# A lower bound from sets of anticommuting Pauli strings: one C–H σ bond and two lone pairs of morpholine

Morpholine (C₄H₉NO, SMILES C1COCCN1, with its heavy atoms numbered from the left). Bond lengths in Å: C4–H12 1.10. We keep 6 electrons in 4 atom-centred combinations of RHF/6-31G orbitals, and freeze the other 42. They are 1 = sp(O), 2 = p(O), 3 = sp(C4→H12), 4 = s(H12). Only the Coulomb integrals (pp|qq) and the larger exchange integrals (pq|pq) are kept, and the mean field of the others is included in h.

H = Σ h_pq E_pq + ½ Σ (pq|rs) (E_pq E_rs − δ_qr E_ps), where E_pq = a†_p↑ a_q↑ + a†_p↓ a_q↓. It is defined by these rounded integrals, in units of 10 millihartree, with h_pq = h_qp and (pq|rs) = (qp|rs) = (rs|pq). Any others are zero.
h11 = −349, h22 = −317, h33 = −223, h44 = −180, h13 = 5, h14 = −3, h23 = −9, h24 = 2, h34 = −40
(11|11) = 90, (11|22) = 72, (11|33) = 30, (11|44) = 22, (22|22) = 77, (22|33) = 32, (22|44) = 24, (33|33) = 80, (33|44) = 49, (44|44) = 81
(12|12) = 10

Proved bounds are rounded outwards, and the gaps between them come from the printed numbers. Means, estimates and other approximate numbers below are rounded one at a time, so a list of them can miss its exact total in the last digit, and one that shows as zero may just be small. The bounds and gains that are used to compare choices come from unrounded coefficients, so a proof with rounded ones can differ from them. Choices that are combined are tuned again together, so their gains do not simply add.

The aim is to bound the lowest energy E with three up and three down electrons from below, mainly by using which terms of H anticommute.

## Pauli strings

Give each spin orbital a qubit, and write a string as its 4 up qubits, a dot and its 4 down qubits. The Jordan–Wigner mapping turns an occupation into (1 − Z)/2, and a hop a†_p a_q + a†_q a_p into (XZ…ZX + YZ…ZY)/2, running from p to q. With fixed numbers of up and down electrons, exchanging X and Y in a half that has an even number of each, as all of ours do, leaves a string's mean unchanged, and so does exchanging the two halves, in a ground state that is even or odd under reversing all spins. So we may add up the coefficients of such equivalent strings, and later use whichever of them is convenient. Then E is the mean, in that ground state, of
−763 + 185 ZIII·IIII + 155.5 IZII·IIII + 72 IIZI·IIII + 44.5 IIIZ·IIII + 31 ZZII·IIII + 15 ZIZI·IIII + 11 ZIIZ·IIII + 22.5 ZIII·ZIII + 36 ZIII·IZII + 15 ZIII·IIZI + 11 ZIII·IIIZ + 16 IZZI·IIII + 12 IZIZ·IIII + 19.25 IZII·IZII + 16 IZII·IIZI + 12 IZII·IIIZ + 24.5 IIZZ·IIII + 20 IIZI·IIZI + 24.5 IIZI·IIIZ + 20.25 IIIZ·IIIZ + 10 XZXI·IIII − 6 XZZX·IIII − 18 IXXI·IIII + 4 IXZX·IIII − 80 IIXX·IIII + 10 XXII·XXII

Each string P has P² = 1, so 1 ± P = (1 ± P)²/2 is a square. Bounding every string by itself gives E ≥ −763 − 891 = −1654.

## A trial state

H is small enough to diagonalize numerically, so we use the ground state and its energy to choose a short trial state, allowing up to nine configurations and 36 determinants in all. For an upper bound, mix these configurations, where |22↑↓⟩ means a†_1↑ a†_1↓ a†_2↑ a†_2↓ a†_3↑ a†_4↓ acting on the vacuum, and so on:
φ1 = |22↑↓⟩ − |22↓↑⟩
φ2 = |2220⟩
φ3 = |2202⟩
φ4 = |2↑2↓⟩ − |2↓2↑⟩
φ5 = |2↑↓2⟩ − |2↓↑2⟩
φ6 = |↑22↓⟩ − |↓22↑⟩
φ7 = |↑2↓2⟩ − |↓2↑2⟩
The determinant |22↑↓⟩ has the energy −2·349 − 2·317 − 223 − 180 + 90 + 77 + 4·72 + 2·30 + 2·22 + 2·32 + 2·24 + 49 − 2·10 = −1035. By the Slater–Condon rules, the lower triangle of ⟨φi|H + 1035|φj⟩ is
φ1: 0
φ2: −80, 20
φ3: −80, 0, 43
φ4: 18, 4, 0, 96
φ5: −4, 0, −18, 80, 136
φ6: −10, −6, 0, 0, 0, 146
φ7: 6, 0, 10, 0, 0, 80, 186
Take ψ = 50 φ1 + 46 φ2 + 37 φ3 − 6 φ4 + 5 φ5 + 4 φ6 − 3 φ7. Then ⟨ψ|H + 1035|ψ⟩ = −590563 and ⟨ψ|ψ⟩ = 8657, so E ≤ −1035 − 590563/8657 ≤ −1103.21.

## Using the numbers of electrons

A term c P wastes |c| + c ⟨P⟩, which we work out, like the later slacks and sums of squares, from unrounded means. In ψ, the strings with only Z waste about 503.9, and the others waste 46.8. But the numbers of electrons are fixed, so
M↑ = 2 + ZIII·IIII + IZII·IIII + IIZI·IIII + IIIZ·IIII
is zero. So we can add ½ (M B + B M) for any B, which is the product M B without the pairs of strings that anticommute. Each string in B adds its coefficient to all its products with a single Z, so it can reduce several of them at once. We can also subtract a product (1 ± P)(1 ± P′) of commuting strings, which is a square, and wastes little if one factor nearly vanishes in ψ. We let B have a constant, each single Z and each hop with a nonzero (pq|rr), and allow every product in which P and P′ are single Z, or are ZZ that share a Z. We expect good multiples to cancel the strings whose signs are wrong for ψ, and to leave large ones with the right sign, as the next step will need those. To find the multiples, we don't use ψ, but look ahead, and tune them for a high bound together with sets of anticommuting strings of any size, with a small penalty on the products. We keep those multiples throughout, though others may suit single strings or pairs better. With multiples that were tuned numerically, together with anticommuting sets, adding
M↑ (−37 − 15 ZIII·IIII − 16 IZII·IIII + 4 IIIZ·IIII − 19.5 IIII·ZIII − 16.5 IIII·IZII − 17 IIII·IIZI − 7.75 IIII·IIIZ)
and subtracting
3(1 + ZIII·IIII)(1 + IIII·ZIII) + 2.75(1 + IZII·IIII)(1 + IIII·IZII) + 16.25(1 − ZIII·IIZI)(1 − ZIII·IIIZ) + 12.25(1 − IZII·IIZI)(1 − IZII·IIIZ)
leaves the constant −898.25 and these strings.

| string | coefficient | mean in ψ |
| --- | --- | --- |
| ZIII·IIII | 73 | −0.99 |
| IZII·IIII | 48 | −0.99 |
| IIZI·IIII | 1 | −0.10 |
| ZIII·IIZI | −5.25 | 0.10 |
| IZII·IIZI | −5.25 | 0.10 |
| IIZI·IIZI | 3 | −0.17 |
| IIZI·IIIZ | −0.25 | 0.18 |
| IIIZ·IIIZ | 12.5 | −0.18 |
| XZXI·IIII | 10 | −0.07 |
| XZZX·IIII | −6 | 0.08 |
| IXXI·IIII | −18 | 0.11 |
| IXZX·IIII | 4 | −0.12 |
| IIXX·IIII | −80 | 0.97 |
| XXII·XXII | 10 | 0.00 |

The products waste about 0.0. Now the strings with only Z waste about 24.4 and the others 46.8, and bounding each by itself gives E ≥ −898.25 − 276.25 = −1174.5.

## Pairs of anticommuting strings

Two strings anticommute when the number of places at which they have different letters, neither of them I, is odd. If all the strings in A = Σ c P anticommute with each other, their cross terms cancel and A² = Σ c². So for any r ≥ √(Σ c²), r + A ≥ (r + A)²/2r ≥ 0, and the whole set costs r in place of Σ |c|. We take r to be that root, rounded up. A small term x that joins a large term z then adds only about x²/2z. So we expect a string whose mean is small to do best with a partner that is large and already has the right sign. A large string can be divided among several sets, and it is best divided in proportion to the sizes of its partners.

Searching numerically through the 42 inequivalent pairs for the best bound, and then dropping any that add little, gives these.

| set | r | slack in ψ |
| --- | --- | --- |
| 28.1 ZIII·IIII + 10 XZXI·IIII | 29.83 | 1.17 |
| 16.8 ZIII·IIII − 6 XZZX·IIII | 17.84 | 0.67 |
| 48 IZII·IIII − 18 IXXI·IIII | 51.27 | 1.93 |
| 12.5 IIIZ·IIIZ − 32.4 IIXX·IIII | 34.73 | 1.11 |
| IIZI·IIII − 2.6 IIYY·IIII | 2.79 | 0.17 |
| 3 IIZI·IIZI − 7.7 IIYY·IIII | 8.27 | 0.30 |
| 4 IIII·IXZX − 10.3 IIII·IIXX | 11.05 | 0.59 |
| −5.25 ZIII·IIZI − 13.5 IIII·IIYY | 14.49 | 0.91 |
| −5.25 IZII·IIZI − 13.5 IIII·IIYY | 14.49 | 0.91 |
| 28.1 ZIII·IIII + 10 XXII·XXII | 29.83 | 1.89 |

That leaves, outside any set,
−0.25 IIZI·IIIZ
whose sizes add up to 0.25, with a slack of about 0.21 in ψ.
Hence E ≥ −898.25 − 29.83 − 17.84 − 51.27 − 34.73 − 2.79 − 8.27 − 11.05 − 14.49 − 14.49 − 29.83 − 0.25 = −1113.09.

## Larger sets

The same square shows that the means of anticommuting strings obey the uncertainty relation Σ ⟨P⟩² ≤ 1. The bound above, with its best shares, would be reached if each string had the mean −c/r of its set, or ±1 outside any set. A larger set can help only if those means break the relation. Repeat the numerical search, with sets of any size. Its result includes seven larger sets. The table has the three with the largest r, and for comparison three random sets, cut to their three largest strings. The last column is what each would add alone to the pairs' bound (computed, not proved).

| source | strings | means that reach the bound | their sum of squares | the same sum in ψ | gain |
| --- | --- | --- | --- | --- | --- |
| the search | ZIII·IIII, XZXI·IIII, XZZX·IIII, XXII·XXII | −0.94, −0.34, 0.34, −0.34 | 1.23 | 1.00 | 2.9 |
| the search | IZII·IIII, IXXI·IIII, IXZX·IIII, YYII·XXII | −0.94, 0.35, −0.36, −0.34 | 1.24 | 1.00 | 3.0 |
| the search | IIIZ·IIIZ, XZZX·IIII, IXZX·IIII, IIXX·IIII | −0.36, 0.34, −0.36, 0.93 | 1.24 | 0.99 | 2.5 |
| random | ZIII·IIZI, IIII·XZXI, XXII·XXII | 0.36, −0.34, −0.34 | 0.36 | 0.01 | 0.0 |
| random | ZIII·IIZI, IIII·IXXI, XXII·YYII | 0.36, 0.35, −0.34 | 0.37 | 0.02 | 0.0 |
| random | XZXI·IIII, IXXI·IIII, IIYY·IIII | −0.34, 0.35, 0.93 | 1.11 | 0.96 | 0.3 |

In full, that search gives these sets.

| set | r | slack in ψ |
| --- | --- | --- |
| 12.5 IIIZ·IIIZ − 2 XZZX·IIII + 1.7 IXZX·IIII − 33.6 IIXX·IIII | 35.95 | 0.81 |
| IIZI·IIII + 0.3 XZXI·IIII − 0.6 IXXI·IIII − 3.2 IIYY·IIII | 3.42 | 0.13 |
| 3 IIZI·IIZI + 0.8 XZXI·IIII − 1.9 IXXI·IIII − 9.6 IIYY·IIII | 10.27 | 0.19 |
| −5.25 ZIII·IIZI + 1.5 IIII·XZXI − 3.3 IIII·IXXI − 16.8 IIII·IIYY | 17.98 | 0.72 |
| −5.25 IZII·IIZI + 1.5 IIII·XZXI − 3.3 IIII·IXXI − 16.8 IIII·IIYY | 17.98 | 0.73 |
| 73 ZIII·IIII + 5.9 XZXI·IIII − 4 XZZX·IIII + 6 XXII·XXII | 73.6 | 0.29 |
| 48 IZII·IIII − 8.9 IXXI·IIII + 2.3 IXZX·IIII + 4 YYII·XXII | 49.04 | 0.44 |

That leaves, outside any set,
−0.25 IIZI·IIIZ
whose sizes add up to 0.25, with a slack of about 0.21 in ψ.
Hence E ≥ −898.25 − 35.95 − 3.42 − 10.27 − 17.98 − 17.98 − 73.6 − 49.04 − 0.25 = −1106.74.

## Result

So −1106.74 ≤ E ≤ −1103.21 is proved for this Hamiltonian. The window is 3.53 wide (about 35 millihartree). Diagonalizing in floating point gives E ≈ −1103.24, which isn't part of the proof.

# The same method for one C–H σ bond and two lone pairs of morpholine with its C4–H12 bond stretched to 1.45 Å

Morpholine (C₄H₉NO, SMILES C1COCCN1, with its heavy atoms numbered from the left), with its C4–H12 bond stretched from 1.10 to 1.45 Å. We keep 6 electrons in 4 atom-centred combinations of RHF/6-31G orbitals, and freeze the other 42. They are 1 = sp(O), 2 = p(O), 3 = sp(C4→H12), 4 = s(H12). Only the Coulomb integrals (pp|qq) and the larger exchange integrals (pq|pq) are kept, and the mean field of the others is included in h.

H = Σ h_pq E_pq + ½ Σ (pq|rs) (E_pq E_rs − δ_qr E_ps), where E_pq = a†_p↑ a_q↑ + a†_p↓ a_q↓. It is defined by these rounded integrals, in units of 10 millihartree, with h_pq = h_qp and (pq|rs) = (qp|rs) = (rs|pq). Any others are zero.
h11 = −347, h22 = −314, h33 = −212, h44 = −171, h13 = 5, h14 = −2, h23 = −9, h24 = 2, h34 = −23
(11|11) = 90, (11|22) = 72, (11|33) = 29, (11|44) = 20, (22|22) = 77, (22|33) = 32, (22|44) = 22, (33|33) = 73, (33|44) = 40, (44|44) = 72
(12|12) = 10

The aim is to bound the lowest energy E with three up and three down electrons from below, mainly by using which terms of H anticommute.

## Pauli strings

Give each spin orbital a qubit, and write a string as its 4 up qubits, a dot and its 4 down qubits. With fixed numbers of up and down electrons, exchanging X and Y in a half that has an even number of each, as all of ours do, leaves a string's mean unchanged, and so does exchanging the two halves, in a ground state that is even or odd under reversing all spins. So we may add up the coefficients of such equivalent strings, and later use whichever of them is convenient. Then E is the mean, in that ground state, of
−756 + 186 ZIII·IIII + 154.5 IZII·IIII + 74.5 IIZI·IIII + 53 IIIZ·IIII + 31 ZZII·IIII + 14.5 ZIZI·IIII + 10 ZIIZ·IIII + 22.5 ZIII·ZIII + 36 ZIII·IZII + 14.5 ZIII·IIZI + 10 ZIII·IIIZ + 16 IZZI·IIII + 11 IZIZ·IIII + 19.25 IZII·IZII + 16 IZII·IIZI + 11 IZII·IIIZ + 20 IIZZ·IIII + 18.25 IIZI·IIZI + 20 IIZI·IIIZ + 18 IIIZ·IIIZ + 10 XZXI·IIII − 4 XZZX·IIII − 18 IXXI·IIII + 4 IXZX·IIII − 46 IIXX·IIII + 10 XXII·XXII

Bounding every string by itself gives E ≥ −756 − 848 = −1604.

## A trial state

H is small enough to diagonalize numerically, so we use the ground state and its energy to choose a short trial state, allowing up to nine configurations and 36 determinants in all. For an upper bound, mix these configurations, where |22↑↓⟩ means a†_1↑ a†_1↓ a†_2↑ a†_2↓ a†_3↑ a†_4↓ acting on the vacuum, and so on:
φ1 = |22↑↓⟩ − |22↓↑⟩
φ2 = |2220⟩
φ3 = |2202⟩
φ4 = |2↑2↓⟩ − |2↓2↑⟩
φ5 = |2↑↓2⟩ − |2↓↑2⟩
φ6 = |↑22↓⟩ − |↓22↑⟩
φ7 = |↑2↓2⟩ − |↓2↑2⟩
The determinant |22↑↓⟩ has the energy −2·347 − 2·314 − 212 − 171 + 90 + 77 + 4·72 + 2·29 + 2·20 + 2·32 + 2·22 + 40 − 2·10 = −1024. By the Slater–Condon rules, the lower triangle of ⟨φi|H + 1024|φj⟩ is
φ1: 0
φ2: −46, 30
φ3: −46, 0, 35
φ4: 18, 4, 0, 80
φ5: −4, 0, −18, 46, 104
φ6: −10, −4, 0, 0, 0, 136
φ7: 4, 0, 10, 0, 0, 46, 158
Take ψ = 50 φ1 + 36 φ2 + 35 φ3 − 9 φ4 + 7 φ5 + 4 φ6 − 3 φ7. Then ⟨ψ|H + 1024|ψ⟩ = −275435 and ⟨ψ|ψ⟩ = 7831, so E ≤ −1024 − 275435/7831 ≤ −1059.17.

## Using the numbers of electrons

A term c P wastes |c| + c ⟨P⟩, which we work out, like the later slacks and sums of squares, from unrounded means. In ψ, the strings with only Z waste about 500.4, and the others waste 44.5. But the numbers of electrons are fixed, so
M↑ = 2 + ZIII·IIII + IZII·IIII + IIZI·IIII + IIIZ·IIII
is zero. So we can add ½ (M B + B M) for any B, which is the product M B without the pairs of strings that anticommute. With multiples that were tuned numerically, together with anticommuting sets, adding
M↑ (−52.5 − 18 ZIII·IIII − 19.5 IZII·IIII + 3.5 IIZI·IIII + 8.5 IIIZ·IIII − 19.5 IIII·ZIII − 16.5 IIII·IZII − 14.5 IIII·IIZI − 9.5 IIII·IIIZ)
and subtracting
0.25(1 + ZIII·IIII)(1 + IIIZ·IIII) + 3(1 + ZIII·IIII)(1 + IIII·ZIII) + 1.75(1 + ZIII·IIII)(1 − IIII·IIIZ) + 0.25(1 + IZII·IIII)(1 + IIZI·IIII) + 2.75(1 + IZII·IIII)(1 + IIII·IZII) + 0.25(1 + ZIIZ·IIII)(1 − ZIII·ZIII) + 17(1 − ZIII·IIZI)(1 − ZIII·IIIZ) + 15(1 − IZII·IIZI)(1 − IZII·IIIZ)
leaves the constant −926.75 and these strings.

| string | coefficient | mean in ψ |
| --- | --- | --- |
| ZIII·IIII | 50.5 | −0.99 |
| IZII·IIII | 24.25 | −0.97 |
| IIZI·IIII | −0.25 | −0.03 |
| ZZII·IIII | −6.5 | 0.96 |
| ZIII·ZIII | 0.25 | 0.99 |
| ZIII·IIZI | −2.5 | 0.03 |
| IZZI·IIII | −0.25 | 0.00 |
| IIZI·IIZI | 3.75 | −0.31 |
| IIZI·IIIZ | −4 | 0.32 |
| IIIZ·IIIZ | 8.5 | −0.33 |
| XZXI·IIII | 10 | −0.08 |
| XZZX·IIII | −4 | 0.08 |
| IXXI·IIII | −18 | 0.18 |
| IXZX·IIII | 4 | −0.17 |
| IIXX·IIII | −46 | 0.93 |
| XXII·XXII | 10 | 0.00 |

The products waste about 0.0. Now the strings with only Z waste about 15.9 and the others 44.5, and bounding each by itself gives E ≥ −926.75 − 192.75 = −1119.5.

## Pairs of anticommuting strings

Searching numerically through the 47 inequivalent pairs for the best bound, and then dropping any that add little, gives these.

| set | r | slack in ψ |
| --- | --- | --- |
| 21 ZIII·IIII + 10 XZXI·IIII | 23.26 | 1.62 |
| 8.4 ZIII·IIII − 4 XZZX·IIII | 9.31 | 0.66 |
| 24.25 IZII·IIII − 14.2 IXXI·IIII | 28.11 | 2.14 |
| −6.5 ZZII·IIII − 3.8 IXXI·IIII | 7.53 | 0.61 |
| 8.5 IIIZ·IIIZ − 17.1 IIXX·IIII | 19.1 | 0.49 |
| 4 IXZX·IIII − 8.1 IIXX·IIII | 9.04 | 0.85 |
| 3.75 IIZI·IIZI − 7.6 IIYY·IIII | 8.48 | 0.29 |
| −4 IIZI·IIIZ − 8.1 IIYY·IIII | 9.04 | 0.27 |
| −2.5 ZIII·IIZI − 5.1 IIII·IIYY | 5.68 | 0.88 |
| 21.1 ZIII·IIII + 10 XXII·XXII | 23.35 | 2.38 |

That leaves, outside any set,
−0.25 IIZI·IIII + 0.25 ZIII·ZIII − 0.25 IZZI·IIII
whose sizes add up to 0.75, with a slack of about 1.01 in ψ.
Hence E ≥ −926.75 − 23.26 − 9.31 − 28.11 − 7.53 − 19.1 − 9.04 − 8.48 − 9.04 − 5.68 − 23.35 − 0.75 = −1070.4.

## Larger sets

Repeat the numerical search, with sets of any size. Its result includes seven larger sets. The table has the three with the largest r, and for comparison four random sets, cut to their three largest strings. The last column is what each would add alone to the pairs' bound (computed, not proved).

| source | strings | means that reach the bound | their sum of squares | the same sum in ψ | gain |
| --- | --- | --- | --- | --- | --- |
| the search | ZIII·IIII, XZXI·IIII, XZZX·IIII, XXII·XXII | −0.90, −0.43, 0.43, −0.43 | 1.37 | 1.00 | 3.3 |
| the search | IZII·IIII, IXXI·IIII, IXZX·IIII, YYII·XXII | −0.86, 0.51, −0.44, −0.43 | 1.38 | 1.00 | 3.2 |
| the search | IIIZ·IIIZ, XZZX·IIII, IXZX·IIII, IIXX·IIII | −0.44, 0.43, −0.44, 0.90 | 1.38 | 1.00 | 2.6 |
| random | ZIII·IIZI, IIII·IXXI, XXII·YYII | 0.44, 0.51, −0.43 | 0.64 | 0.03 | 0.0 |
| random | IZZI·IIII, IXZX·IIII, YYII·XXII | 1.00, −0.44, −0.43 | 1.38 | 0.03 | 0.1 |
| random | XZXI·IIII, IXXI·IIII, IIYY·IIII | −0.43, 0.51, 0.90 | 1.24 | 0.89 | 0.7 |
| random | IIII·XZXI, IIII·IXXI, IIII·IIYY | −0.43, 0.51, 0.90 | 1.24 | 0.89 | 0.7 |

In full, that search gives these sets.

| set | r | slack in ψ |
| --- | --- | --- |
| −6.5 ZZII·IIII + 0.8 XZXI·IIII − 1.9 IXXI·IIII | 6.82 | 0.18 |
| 8.5 IIIZ·IIIZ − 1.1 XZZX·IIII + 1.7 IXZX·IIII − 17.6 IIXX·IIII | 19.65 | 0.21 |
| 3.75 IIZI·IIZI + 1.3 XZXI·IIII − 3.2 IXXI·IIII − 10.4 IIYY·IIII | 11.59 | 0.14 |
| −4 IIZI·IIIZ + 1.4 XZXI·IIII − 3.5 IXXI·IIII − 11.1 IIYY·IIII | 12.39 | 0.12 |
| −2.5 ZIII·IIZI + 0.9 IIII·XZXI − 2.2 IIII·IXXI − 6.9 IIII·IIYY | 7.72 | 0.79 |
| 50.5 ZIII·IIII + 5.6 XZXI·IIII − 2.9 XZZX·IIII + 6.7 XXII·XXII | 51.34 | 0.51 |
| 24.25 IZII·IIII − 7.2 IXXI·IIII + 2.3 IXZX·IIII + 3.3 YYII·XXII | 25.62 | 0.50 |

That leaves, outside any set,
−0.25 IIZI·IIII + 0.25 ZIII·ZIII − 0.25 IZZI·IIII
whose sizes add up to 0.75, with a slack of about 1.01 in ψ.
Hence E ≥ −926.75 − 6.82 − 19.65 − 11.59 − 12.39 − 7.72 − 51.34 − 25.62 − 0.75 = −1062.63.

The earlier tuning of the multiples and sets together, with nothing rounded or dropped, had reached about −1061.35 (computed, not proved).

## Result

So −1062.63 ≤ E ≤ −1059.17 is proved for this Hamiltonian. The window is 3.46 wide (about 35 millihartree). Diagonalizing in floating point gives E ≈ −1059.20, which isn't part of the proof.

# The same method for one C–H σ bond and two lone pairs of morpholine with its C4–H12 bond stretched to 2.40 Å

Morpholine (C₄H₉NO, SMILES C1COCCN1, with its heavy atoms numbered from the left), with its C4–H12 bond stretched from 1.10 to 2.40 Å. We keep 6 electrons in 4 atom-centred combinations of RHF/6-31G orbitals, and freeze the other 42. They are 1 = sp(O), 2 = p(O), 3 = sp(C4→H12), 4 = s(H12). Only the Coulomb integrals (pp|qq) and the larger exchange integrals (pq|pq) are kept, and the mean field of the others is included in h. Off-diagonal elements of h that are smaller than 20 millihartree are dropped.

H = Σ h_pq E_pq + ½ Σ (pq|rs) (E_pq E_rs − δ_qr E_ps), where E_pq = a†_p↑ a_q↑ + a†_p↓ a_q↓. It is defined by these rounded integrals, in units of 10 millihartree, with h_pq = h_qp and (pq|rs) = (qp|rs) = (rs|pq). Any others are zero.
h11 = −343, h22 = −309, h33 = −190, h44 = −140, h13 = 7, h14 = −2, h23 = −9, h24 = 2, h34 = −8
(11|11) = 91, (11|22) = 73, (11|33) = 29, (11|44) = 16, (22|22) = 78, (22|33) = 32, (22|44) = 17, (33|33) = 62, (33|44) = 26, (44|44) = 58
(12|12) = 10

The aim is to bound the lowest energy E with three up and three down electrons from below, mainly by using which terms of H anticommute.

## Pauli strings

Give each spin orbital a qubit, and write a string as its 4 up qubits, a dot and its 4 down qubits. With fixed numbers of up and down electrons, exchanging X and Y in a half that has an even number of each, as all of ours do, leaves a string's mean unchanged, and so does exchanging the two halves, in a ground state that is even or odd under reversing all spins. So we may add up the coefficients of such equivalent strings, and later use whichever of them is convenient. Then E is the mean, in that ground state, of
−721.75 + 184.5 ZIII·IIII + 153 IZII·IIII + 72 IIZI·IIII + 52 IIIZ·IIII + 31.5 ZZII·IIII + 14.5 ZIZI·IIII + 8 ZIIZ·IIII + 22.75 ZIII·ZIII + 36.5 ZIII·IZII + 14.5 ZIII·IIZI + 8 ZIII·IIIZ + 16 IZZI·IIII + 8.5 IZIZ·IIII + 19.5 IZII·IZII + 16 IZII·IIZI + 8.5 IZII·IIIZ + 13 IIZZ·IIII + 15.5 IIZI·IIZI + 13 IIZI·IIIZ + 14.5 IIIZ·IIIZ + 14 XZXI·IIII − 4 XZZX·IIII − 18 IXXI·IIII + 4 IXZX·IIII − 16 IIXX·IIII + 10 XXII·XXII

Bounding every string by itself gives E ≥ −721.75 − 787.75 = −1509.5.

## A trial state

H is small enough to diagonalize numerically, so we use the ground state and its energy to choose a short trial state, allowing up to nine configurations and 36 determinants in all. For an upper bound, mix these configurations, where |22↑↓⟩ means a†_1↑ a†_1↓ a†_2↑ a†_2↓ a†_3↑ a†_4↓ acting on the vacuum, and so on:
φ1 = |22↑↓⟩ − |22↓↑⟩
φ2 = |2202⟩
φ3 = |2220⟩
φ4 = |2↑2↓⟩ − |2↓2↑⟩
φ5 = |2↑↓2⟩ − |2↓↑2⟩
φ6 = |↑22↓⟩ − |↓22↑⟩
φ7 = |↑2↓2⟩ − |↓2↑2⟩
The determinant |22↑↓⟩ has the energy −2·343 − 2·309 − 190 − 140 + 91 + 78 + 4·73 + 2·29 + 2·16 + 2·32 + 2·17 + 26 − 2·10 = −979. By the Slater–Condon rules, the lower triangle of ⟨φi|H + 979|φj⟩ is
φ1: 0
φ2: −16, 26
φ3: −16, 0, 42
φ4: 18, 0, 4, 68
φ5: −4, −18, 0, 16, 78
φ6: −14, 0, −4, 0, 0, 124
φ7: 4, 14, 0, 0, 0, 16, 130
Take ψ = 20 φ1 + 11 φ2 + 7 φ3 − 5 φ4 + 4 φ5 + 2 φ6 − 2 φ7. Then ⟨ψ|H + 979|ψ⟩ = −11392 and ⟨ψ|ψ⟩ = 1068, so E ≤ −979 − 11392/1068 ≤ −989.66.

## Using the numbers of electrons

A term c P wastes |c| + c ⟨P⟩, which we work out, like the later slacks and sums of squares, from unrounded means. In ψ, the strings with only Z waste about 473.1, and the others waste 46.7. But the numbers of electrons are fixed, so
M↑ = 2 + ZIII·IIII + IZII·IIII + IIZI·IIII + IIIZ·IIII
is zero. So we can add ½ (M B + B M) for any B, which is the product M B without the pairs of strings that anticommute. With multiples that were tuned numerically, together with anticommuting sets, adding
M↑ (−42 − 15 ZIII·IIII − 16.5 IZII·IIII + 0.5 IIZI·IIII + 7 IIIZ·IIII − 9.25 IIII·ZIII − 10.75 IIII·IZII − 15.5 IIII·IIZI − 9 IIII·IIIZ)
and subtracting
13.5(1 + ZIII·IIII)(1 + IIII·ZIII) + 16.5(1 + ZIII·IIII)(1 + IIII·IZII) + 8.75(1 + IZII·IIII)(1 + IIII·IZII) + 3(1 + IIIZ·IIII)(1 + IIII·IIIZ) + 10.25(1 − ZIII·IIZI)(1 − ZIII·IIIZ) + (1 − IZIZ·IIII)(1 − IZII·IIIZ) + 10.25(1 − IZII·IIZI)(1 − IZII·IIIZ)
leaves the constant −893 and these strings.

| string | coefficient | mean in ψ |
| --- | --- | --- |
| ZIII·IIII | 50.5 | −0.99 |
| IZII·IIII | 22.5 | −0.92 |
| IIZI·IIIZ | −11.5 | 0.59 |
| IIIZ·IIIZ | 1.5 | −0.61 |
| XZXI·IIII | 14 | −0.12 |
| XZZX·IIII | −4 | 0.10 |
| IXXI·IIII | −18 | 0.27 |
| IXZX·IIII | 4 | −0.22 |
| IIXX·IIII | −16 | 0.72 |
| XXII·XXII | 10 | 0.00 |

The products waste about 0.8. Now the strings with only Z waste about 7.8 and the others 46.7, and bounding each by itself gives E ≥ −893 − 152 = −1045.

## Pairs of anticommuting strings

Searching numerically through the 26 inequivalent pairs for the best bound, and then dropping any that add little, gives these.

| set | r | slack in ψ |
| --- | --- | --- |
| 25.3 ZIII·IIII + 14 XZXI·IIII | 28.92 | 2.37 |
| 7.2 ZIII·IIII − 4 XZZX·IIII | 8.24 | 0.74 |
| 17.9 IZII·IIII − 15.6 IXXI·IIII | 23.75 | 3.02 |
| 4.6 IZII·IIII + 4 IXZX·IIII | 6.1 | 0.99 |
| −11.5 IIZI·IIIZ − 13.2 IIYY·IIII | 17.51 | 1.23 |
| −2.4 IXXI·IIII − 2.8 IIYY·IIII | 3.69 | 1.03 |
| 18 ZIII·IIII + 10 XXII·XXII | 20.6 | 2.87 |

That leaves, outside any set,
1.5 IIIZ·IIIZ
whose sizes add up to 1.5, with a slack of about 0.59 in ψ.
Hence E ≥ −893 − 28.92 − 8.24 − 23.75 − 6.1 − 17.51 − 3.69 − 20.6 − 1.5 = −1003.31.

## Larger sets

Repeat the numerical search, with sets of any size. Its result includes three larger sets. The table has those, and for comparison two random sets, cut to their three largest strings. The last column is what each would add alone to the pairs' bound (computed, not proved).

| source | strings | means that reach the bound | their sum of squares | the same sum in ψ | gain |
| --- | --- | --- | --- | --- | --- |
| the search | ZIII·IIII, XZXI·IIII, XZZX·IIII, XXII·XXII | −0.87, −0.48, 0.48, −0.48 | 1.47 | 0.99 | 4.2 |
| the search | IZII·IIII, IXXI·IIII, IXZX·IIII, YYII·XXII | −0.75, 0.66, −0.66, −0.48 | 1.67 | 0.97 | 4.7 |
| the search | IIZI·IIIZ, XZXI·IIII, IXXI·IIII, IIYY·IIII | 0.66, −0.48, 0.66, 0.75 | 1.67 | 0.95 | 5.5 |
| random | IIZI·IIIZ, IIII·XZZX, IIII·IIXX | 0.66, 0.48, 0.75 | 1.24 | 0.88 | 1.4 |
| random | XZZX·IIII, IXZX·IIII, IIXX·IIII | 0.48, −0.66, 0.75 | 1.24 | 0.57 | 0.6 |

In full, that search gives these sets.

| set | r | slack in ψ |
| --- | --- | --- |
| −11.5 IIZI·IIIZ + 4.1 XZXI·IIII − 8.4 IXXI·IIII − 16 IIYY·IIII | 21.81 | 0.78 |
| 50.5 ZIII·IIII + 9.9 XZXI·IIII − 4 XZZX·IIII + 6.8 XXII·XXII | 52.07 | 0.77 |
| 22.5 IZII·IIII − 9.6 IXXI·IIII + 4 IXZX·IIII + 3.2 YYII·XXII | 25 | 0.78 |

That leaves, outside any set,
1.5 IIIZ·IIIZ
whose sizes add up to 1.5, with a slack of about 0.59 in ψ.
Hence E ≥ −893 − 21.81 − 52.07 − 25 − 1.5 = −993.38.

## Result

So −993.38 ≤ E ≤ −989.66 is proved for this Hamiltonian. The window is 3.72 wide (about 37 millihartree). Diagonalizing in floating point gives E ≈ −989.80, which isn't part of the proof.